The vorticity at which a superconducting ring nucleates in a non-uniform field

The linearized Ginzburg–Landau operator H = (−i∇ − A)² − 16r² acts on the continuum ring 2/3 < r < 1, with ∂ψ/∂r = 0 at r = 2/3 and ∂ψ/∂r = −2ψ at r = 1. The field is B = 10 + 12r², in the hole too, so A_φ = 5r + 3r³. Which angular factor e^(imφ) has the lowest level E, and what is E?

Bounds are rounded outwards (lower ones down, upper ones up). Gaps come from the printed numbers.

The enclosed flux is Φ = 5r² + 3r⁴ quanta, and sector m has the potential (m − Φ)²/r² − 16r². Since 76/27 ≤ Φ ≤ 8, any m < 2 or m > 8 has a higher potential everywhere than the nearer of those two, and can't be lowest. Put r = 2/3 + (1/3)x and call the radial function f(x). For f > 0 obeying the boundary conditions, a sector's lowest level lies within the range of Hf/f (Barta). When its numerator and denominator are expanded in x^j(1 − x)^(n − j), with n the larger degree, Hf/f is a weighted mean of the ratios of their coefficients. Numerical solutions suggest separating the sectors at −1.9.

m = 5: Hf = [−(2916 + 2916x + 729x²)f″ − (1458 + 729x)f′ + (1177 − 15464x + 406x² + 5080x³ + 2731x⁴ + 808x⁵ + 142x⁶ + 16x⁷ + x⁸)f]/(324 + 324x + 81x²), with f′(1) = −(2/3)f(1) and f′(0) = 0.
  f = 15 + 5x² − 15x³ + 8x⁴ − x⁵, f′ = 10x − 45x² + 32x³ − 5x⁴,
  Hf/f = (−11505 − 13260x + 45509x² − 188632x³ + 256669x⁴ − 75234x⁵ − 41703x⁶ + 3549x⁷ + 5373x⁸ + 1683x⁹ + 93x¹⁰ − 29x¹¹ − 8x¹² − x¹³)/(4860 + 4860x + 2835x² − 3240x³ − 1863x⁴ + 1053x⁵ + 324x⁶ − 81x⁷).
The ratios are −11505/4860 ≈ −2.37, −162825/68040 ≈ −2.39, −1011001/440235 ≈ −2.30, −3853623/1738665 ≈ −2.22, −10269931/4665762 ≈ −2.20, −20115303/8966781 ≈ −2.24, −29265861/12677310 ≈ −2.31, −31417110/13334949 ≈ −2.36, −24540867/10427778 ≈ −2.35, −13688433/5984847 ≈ −2.29, −5315463/2450331 ≈ −2.17, −1382913/677970 ≈ −2.04, −223074/113724 ≈ −1.96, −17496/8748 ≈ −2.00, all below −1.9.

m = 2: Hf = [−(2916 + 2916x + 729x²)f″ − (1458 + 729x)f′ − (1820 + 560x − 6724x² − 6376x³ − 2893x⁴ − 808x⁵ − 142x⁶ − 16x⁷ − x⁸)f]/(324 + 324x + 81x²).
  f = 4 − x², f′ = −2x,
  Hf/f = (−1448 + 6508x + 31632x² + 26064x³ + 4848x⁴ − 3144x⁵ − 2325x⁶ − 744x⁷ − 138x⁸ − 16x⁹ − x¹⁰)/(1296 + 1296x − 324x³ − 81x⁴).
The ratios are −1448/1296 ≈ −1.12, −7972/14256 ≈ −0.56, 25044/69984 ≈ 0.36, 339648/201852 ≈ 1.68, 1315584/378675 ≈ 3.47, 2799792/482598 ≈ 5.80, 3697083/422901 ≈ 8.74, 3112020/251424 ≈ 12.38, 1627128/96957 ≈ 16.78, 481140/21870 ≈ 22.00, 61236/2187 ≈ 28.00, all above −1.9.

m = 3: Hf = [−(2916 + 2916x + 729x²)f″ − (1458 + 729x)f′ − (2279 + 5528x − 4618x² − 5944x³ − 2839x⁴ − 808x⁵ − 142x⁶ − 16x⁷ − x⁸)f]/(324 + 324x + 81x²).
  f = 5 − 4x² + 2x³, f′ = −8x + 6x²,
  Hf/f = (11933 − 27640x + 130x² + 34152x³ − 15333x⁴ − 10500x⁵ + 1242x⁶ + 2526x⁷ + 1053x⁸ + 220x⁹ + 28x¹⁰ + 2x¹¹)/(1620 + 1620x − 891x² − 648x³ + 324x⁴ + 162x⁵).
The ratios are 11933/1620 ≈ 7.37, 103623/19440 ≈ 5.33, 380045/104409 ≈ 3.64, 760467/331533 ≈ 2.29, 883653/692064 ≈ 1.28, 557991/998082 ≈ 0.56, 92907/1015902 ≈ 0.09, −144909/730944 ≈ −0.20, −147501/365148 ≈ −0.40, −75087/121014 ≈ −0.62, −21141/24057 ≈ −0.88, −2187/2187 ≈ −1.00, all above −1.9.

m = 4: Hf = [−(2916 + 2916x + 729x²)f″ − (1458 + 729x)f′ − (1280 + 10496x − 2512x² − 5512x³ − 2785x⁴ − 808x⁵ − 142x⁶ − 16x⁷ − x⁸)f]/(324 + 324x + 81x²).
  f = 34 − 5x² − 16x³ + 13x⁴ − 2x⁵, f′ = −10x − 48x² + 52x³ − 10x⁴,
  Hf/f = (−14360 − 33188x + 1412x² − 48728x³ + 213014x⁴ − 137718x⁵ − 43641x⁶ + 18576x⁷ + 11577x⁸ + 2582x⁹ − 31x¹⁰ − 92x¹¹ − 19x¹² − 2x¹³)/(11016 + 11016x + 1134x² − 6804x³ − 1377x⁴ + 2268x⁵ + 405x⁶ − 162x⁷).
The ratios are −14360/11016 ≈ −1.30, −219868/154224 ≈ −1.43, −1516924/992574 ≈ −1.53, −6330564/3883302 ≈ −1.63, −17765366/10292913 ≈ −1.73, −35089752/19501317 ≈ −1.80, −49784937/27154845 ≈ −1.83, −51137847/28127817 ≈ −1.82, −38059200/21672603 ≈ −1.76, −20451204/12271743 ≈ −1.67, −7871580/4967001 ≈ −1.58, −2119932/1362501 ≈ −1.56, −367416/227448 ≈ −1.62, −30618/17496 ≈ −1.75, all above −1.9.

m = 6: Hf = [−(2916 + 2916x + 729x²)f″ − (1458 + 729x)f′ + (5092 − 20432x − 1700x² + 4648x³ + 2677x⁴ + 808x⁵ + 142x⁶ + 16x⁷ + x⁸)f]/(324 + 324x + 81x²).
  f = 10 + 7x² − 12x³ + 4x⁴, f′ = 14x − 36x² + 16x³,
  Hf/f = (10096 − 55604x + 120704x² − 242212x³ + 233766x⁴ − 20712x⁵ − 42417x⁶ − 7716x⁷ + 2016x⁸ + 1640x⁹ + 383x¹⁰ + 52x¹¹ + 4x¹²)/(3240 + 3240x + 3078x² − 1620x³ − 2025x⁴ + 324x⁵ + 324x⁶).
The ratios are 10096/3240 ≈ 3.12, 65548/42120 ≈ 1.56, 175396/252558 ≈ 0.69, 127728/920160 ≈ 0.14, −691602/2260305 ≈ −0.31, −2739024/3930444 ≈ −0.70, −5000265/4946832 ≈ −1.01, −5400594/4529844 ≈ −1.19, −3556791/2989710 ≈ −1.19, −1364688/1385100 ≈ −0.99, −265356/427194 ≈ −0.62, −17496/78732 ≈ −0.22, 0/6561 ≈ 0.00, all above −1.9.

m = 7: Hf = [−(2916 + 2916x + 729x²)f″ − (1458 + 729x)f′ + (10465 − 25400x − 3806x² + 4216x³ + 2623x⁴ + 808x⁵ + 142x⁶ + 16x⁷ + x⁸)f]/(324 + 324x + 81x²).
  f = 5 + 7x² − 6x³, f′ = 14x − 18x²,
  Hf/f = (11501 − 83260x + 165033x² − 180144x³ + 138873x⁴ + 56388x⁵ − 6225x⁶ − 10002x⁷ − 3849x⁸ − 740x⁹ − 89x¹⁰ − 6x¹¹)/(1620 + 1620x + 2673x² + 324x³ − 1377x⁴ − 486x⁵).
The ratios are 11501/1620 ≈ 7.10, 43251/19440 ≈ 2.22, −35012/107973 ≈ −0.32, −543882/364581 ≈ −1.49, −1556961/826443 ≈ −1.88, −2323899/1312119 ≈ −1.77, −1713528/1479789 ≈ −1.16, 160056/1178793 ≈ 0.14, 1563381/646461 ≈ 2.42, 1410615/231093 ≈ 6.10, 564246/48114 ≈ 11.73, 87480/4374 ≈ 20.00, all above −1.9.

m = 8: Hf = [−(2916 + 2916x + 729x²)f″ − (1458 + 729x)f′ + (17296 − 30368x − 5912x² + 3784x³ + 2569x⁴ + 808x⁵ + 142x⁶ + 16x⁷ + x⁸)f]/(324 + 324x + 81x²).
  f = 2 + 5x² − 4x³, f′ = 10x − 12x²,
  Hf/f = (5432 − 34492x + 147556x² − 187212x³ + 97050x⁴ + 44184x⁵ − 2007x⁶ − 6204x⁷ − 2520x⁸ − 488x⁹ − 59x¹⁰ − 4x¹¹)/(648 + 648x + 1782x² + 324x³ − 891x⁴ − 324x⁵).
The ratios are 5432/648 ≈ 8.38, 25260/7776 ≈ 3.25, 101396/43902 ≈ 2.31, 484932/152442 ≈ 3.18, 1564890/357453 ≈ 4.38, 3142566/587655 ≈ 5.35, 4226931/684693 ≈ 6.17, 4079727/561087 ≈ 7.27, 2901096/314847 ≈ 9.21, 1452168/114453 ≈ 12.69, 446148/24057 ≈ 18.55, 61236/2187 ≈ 28.00, all above −1.9.

So the ground state has m = 5. Polynomials fitted to flatten Hf/f about the numerical energies, checked exactly, for it and for m = 4, which lies about 0.583 higher:
degree | E ≥ | E ≤ | m = 4 level ≥ | ≤ | E's gap/splitting | seconds
3 | −6 | 6 | −4.0 | 4.1 | 21 | 0.01
4 | −2.65 | −1.82 | −2.12 | −1.12 | 1.4 | 0.02
6 | −2.260 | −2.197 | −1.655 | −1.638 | 0.11 | 0.02
8 | −2.2304 | −2.2289 | −1.64663 | −1.64599 | 0.0026 | 0.04
11 | −2.2296335 | −2.2296241 | −1.6463129 | −1.6463095 | 1.6e-5 | 0.05
15 | −2.2296288245 | −2.2296288204 | −1.64631123932 | −1.64631123834 | 7.0e-9 | 0.08

The candidate sectors' lowest levels are about 7.986 (m = 2), 1.713 (m = 3), −1.6463 (m = 4), −2.2296 (m = 5), −0.199 (m = 6), 4.272 (m = 7) and 11.011 (m = 8). The commutator bound H ≥ B − 16r² would claim 6, which is false here: it omits a boundary term.

The lowest sector as B is scaled:
factor | m | lower | upper
0.3 | 1 | −4.7708 | −4.7707
0.55 | 3 | −4.1698 | −4.1697
0.85 | 4 | −3.1547 | −3.1546
1 | 5 | −2.2297 | −2.2296
1.1 | 5 | −1.6778 | −1.6777